Which solvable potential comes closest to a Coulomb centre inside an attractive shell?

In the continuum in three dimensions, H = −½∇² + V(r) in atomic units, with V(r) = −1/r − e^(−(r − 6)²). With n radial nodes, bound the levels (n = 0, ℓ = 0), (n = 0, ℓ = 1), (n = 0, ℓ = 2) and (n = 1, ℓ = 1) by pointwise comparison with solvable potentials. Errors, in brackets, are relative to the binding energy.

Bounds are rounded outwards (lower ones down, upper ones up). Errors and the gap come from the printed numbers.

Let U be V plus the centrifugal term. If U − W ≥ c everywhere, min–max puts each level above c plus W's level, and U − W ≤ c puts it below. Each c is proved in interval arithmetic, for rounded parameters. Only some of the forms tried are listed. On each side the last is the best, leaving aside any that barely improves on a simpler one. Errors are measured from the middle of the node count's interval.

For n = 0, ℓ = 0, U = −1/r − e^(−(r − 6)²), and a validated node count gives −0.6510 < E < −0.6509.
- The Pöschl–Teller form, W = ½[α²s(s − 1)/sinh²(αr) − α²b(b + 1) sech²(αr)], has the level ½[−α²(b − s − 2n)²] if b > s + 2n. With α = 1.4, s = 0.64 and b = 0.717: W = −0.225792/sinh²(1.4r) − 1.20646722 sech²(1.4r) and U − W ≥ −1.1669, tightest at r ≈ 0.24 and 6.0. Adding ½[−(1.4·0.077)²] ≈ −0.0058 gives E ≥ −1.173 (80%).
- The Coulomb form, W = ½[s(s − 1)/r² − b/r], has the level ½[−b²/(2n + 2s)²]. With s = 1 and b = 2: W = −1/r and U − W ≤ 0, tightest at r = 0 and ∞. Adding ½[−(2/2)²] ≈ −0.5000 gives E ≤ −0.500 (23%).
- Kratzer, with s = 42 and b = 583: W = 861/r² − 291.5/r and U − W ≤ 23.577, tightest at r ≈ 5.5 and 6.8. Adding ½[−(583/84)²] ≈ −24.0851 gives E ≤ −0.508 (22%).
- The pseudoharmonic form, W = ½[s(s − 1)/r² + b²r²], has the level ½[b(4n + 2s + 1)]. With s = 21.1 and b = 0.582: W = 212.055/r² + 0.169362r² and U − W ≤ −13.0882, tightest at r ≈ 5.4 and 6.7. Adding ½[0.582·43.2] ≈ 12.5712 gives E ≤ −0.517 (21%).
The gap is 101%. This is how far the two best curves lie from U:
r | 3.1 | 5 | 5.9 | 6.8 | 7.8
probability inside r | 2% | 15% | 49% | 86% | 98%
Pöschl–Teller, below | 0.85 | 0.60 | 0.01 | 0.49 | 1.00
pseudoharmonic, above | 10.93 | 0.20 | 0.06 | 0.003 | 0.87

For n = 0, ℓ = 1, U = −1/r − e^(−(r − 6)²) + 1/r², and a validated node count gives −0.6186 < E < −0.6185.
- The Morse form, W = ½[α²b²(e^(−2α(r − s)) − 2e^(−α(r − s)))], has the level ½[−α²(b − n − ½)²] if b > n + ½, on the whole line, which only lowers it. With α = 0.15, s = 5.62 and b = 10: W = 1.125[e^(−0.3(r − 5.62)) − 2e^(−0.15(r − 5.62))] and U − W ≥ −0.0174, tightest at r ≈ 1.1, 6.0 and 51. Adding ½[−(0.15·9.5)²] ≈ −1.0153 gives E ≥ −1.033 (67%).
- Kratzer, with s = 41.4 and b = 566: W = 836.28/r² − 283/r and U − W ≤ 22.8827, tightest at r ≈ 5.5 and 6.9. Adding ½[−(566/82.8)²] ≈ −23.3637 gives E ≤ −0.481 (22%).
- Pseudoharmonic, with s = 21.3 and b = 0.587: W = 216.195/r² + 0.1722845r² and U − W ≤ −13.2847, tightest at r ≈ 5.5 and 6.7. Adding ½[0.587·43.6] ≈ 12.7966 gives E ≤ −0.488 (21%).

For n = 0, ℓ = 2, U = −1/r − e^(−(r − 6)²) + 3/r², and a validated node count gives −0.5583 < E < −0.5582.
- Morse, with α = 0.2, s = 5.63 and b = 7.28: W = 1.059968[e^(−0.4(r − 5.63)) − 2e^(−0.2(r − 5.63))] and U − W ≥ −0.029, tightest at r ≈ 1.5, 6.0 and 39. Adding ½[−(0.2·6.78)²] ≈ −0.9194 gives E ≥ −0.949 (70%).
- Kratzer, with s = 39.9 and b = 525: W = 776.055/r² − 262.5/r and U − W ≤ 21.2176, tightest at r ≈ 5.4 and 6.9. Adding ½[−(525/79.8)²] ≈ −21.6413 gives E ≤ −0.423 (24%).
- Pseudoharmonic, with s = 21.1 and b = 0.578: W = 212.055/r² + 0.167042r² and U − W ≤ −12.9169, tightest at r ≈ 5.4 and 6.7. Adding ½[0.578·43.2] ≈ 12.4848 gives E ≤ −0.432 (23%).

For n = 1, ℓ = 1, U = −1/r − e^(−(r − 6)²) + 1/r², and a validated node count gives −0.08617 < E < −0.08616.
- The search found no useful lower bound of this kind.
- Coulomb, with s = 2 and b = 2: W = 1/r² − 1/r and U − W ≤ 0, tightest at r = 0 and ∞. Adding ½[−(2/6)²] ≈ −0.05556 gives E ≤ −0.0555 (36%).

By these comparisons, the step from (n = 0, ℓ = 0) up to (n = 0, ℓ = 1) is at most 0.7.